Certified correlations of a spin-(½, 2, ½, ½) Heisenberg strip with four sites, one triangle and two pendant spins per cell

Each cell n ∈ ℤ has spins aₙ, bₙ, cₙ and dₙ of lengths ½, 2, ½ and ½ (ħ = 1), and

H = Σₙ [aₙ·bₙ + bₙ·cₙ + bₙ·dₙ + dₙ·bₙ₊₁ + dₙ·dₙ₊₁].

Bound the mean of O = bₙ·aₙ₊₁, averaged over n, in every ground state, and then other correlations.

Bounds, including those on probabilities, are rounded outwards (lower ones down, upper ones up). Widths and probabilities come from the printed bounds.

The spectrum of O runs from −1.5 to 1. A matrix-product state of bond dimension χ = 48 has energy at most U = −5.0875 per cell. A ground state of H is a trial state for H + tΣₙO, so if that operator's energy is at least L(t), then t⟨O⟩ ≥ L(t) − U.

For t = 0.5, that operator is the sum of the translates of

K = a₂·b₂ + 0.35 b₁·c₁ + 0.65 b₂·c₂ + 0.77 b₁·d₁ + 0.23 b₂·d₂ + d₁·b₂ + d₁·d₂ + 0.5 b₁·a₂.

The lowest sectors of K begin at −5.5875 for total spin 3/2, −5.580 for 5/2 and −4.764 for 7/2. So ⟨O⟩ ≥ (−5.588 + 5.0875)/0.5 ≥ −1.001.

For t = −0.25, take

K = a₂·b₂ + 0.25 b₁·c₁ + 0.75 b₂·c₂ + 0.75 b₁·d₁ + 0.25 b₂·d₂ + d₁·b₂ + d₁·d₂ − 0.25 b₁·a₂.

The lowest sectors of K begin at −4.465 for total spin ½, −5.04203 for 3/2 and −5.010 for 5/2. So ⟨O⟩ ≤ (−5.043 + 5.0875)/(−0.25) ≤ −0.178.

Averaged over translations, any state's density matrix on the consecutive sites d₁, a₂, b₂, c₂, d₂, a₃, b₃, c₃, d₃ (written d₁…d₃) has equal marginals on its first and last five spins. Minimizing the energy over all such matrices, at round values of t picked with hindsight from the optimization below, gives:

t | L(t) | ⟨O⟩
−0.5 | −4.959 | ≤ −0.257
−0.2 | −5.0077 | ≤ −0.399
−0.1 | −5.0533 | ≤ −0.342
0.1 | −5.1863 | ≥ −0.988
0.2 | −5.2700 | ≥ −0.913
0.5 | −5.566 | ≥ −0.957

With t optimized for each side, and shown rounded, the interval closes as follows. Each row rests on separate certificates, which are not printed. Widths are fractions of the operator's spectral range.

best cluster tried of each length, by L(0) | L(0) | best t (lower, upper) | ⟨O⟩ | width | time
b₁…d₂ | −5.147 | 0.382, −0.284 | −0.977 to −0.229 | 30% | 0.3 s
a₁…d₂ | −5.125 | 0.28, −0.2199 | −0.934 to −0.302 | 25% | 0.5 s
d₁…d₃ | −5.114 | 0.237, −0.188 | −0.910 to −0.399 | 20% | 3 s

Without any U, d₁…d₃ allows −1.5 to 1; with U = −3.74999 (χ = 1), −1.5 to 0.991; with U = −4.833 (χ = 2), −1.305 to 0.231; with U = −5.07 (χ = 4), −0.973 to −0.318.

The same method bounds other means. The last two columns, from the density matrix that gives L(0) and from the trial state, are uncertified.

operator | spectral range | proved on d₁…d₃ | width | at L(0) | trial state
aₙ·bₙ | 2.5 | −1.5 to −1.414 | 3.4% | −1.475 | −1.476
bₙ·dₙ | 2.5 | −1.322 to −0.996 | 13% | −1.181 | −1.151
dₙ·dₙ₊₁ | 1 | 0.133 to 0.25 | 12% | 0.199 | 0.165
cₙ·dₙ | 1 | 0.178 to 0.242 | 6.4% | 0.218 | 0.211
aₙ·cₙ | 1 | 0.2408 to 0.25 | 0.92% | 0.2500 | 0.2500
cₙ·aₙ₊₁ | 1 | 0.068 to 0.194 | 13% | 0.140 | 0.120
bₙ·aₙ₊₁ | 2.5 | −0.910 to −0.399 | 20% | −0.667 | −0.569
bₙ·bₙ₊₁ | 10 | 2.257 to 3.498 | 12% | 2.985 | 2.566
cₙ·dₙ₊₁ | 1 | 0.013 to 0.237 | 22% | 0.158 | 0.101

These averages over n have consequences. The spins aₙ and bₙ are entangled for at least some n, as −1.414 < −1, the limit for separable states. The spins bₙ and dₙ add up to 3/2 with mean probability 79.8 to 92.9%. The term dₙ·dₙ₊₁ has a positive mean energy, at least 0.133.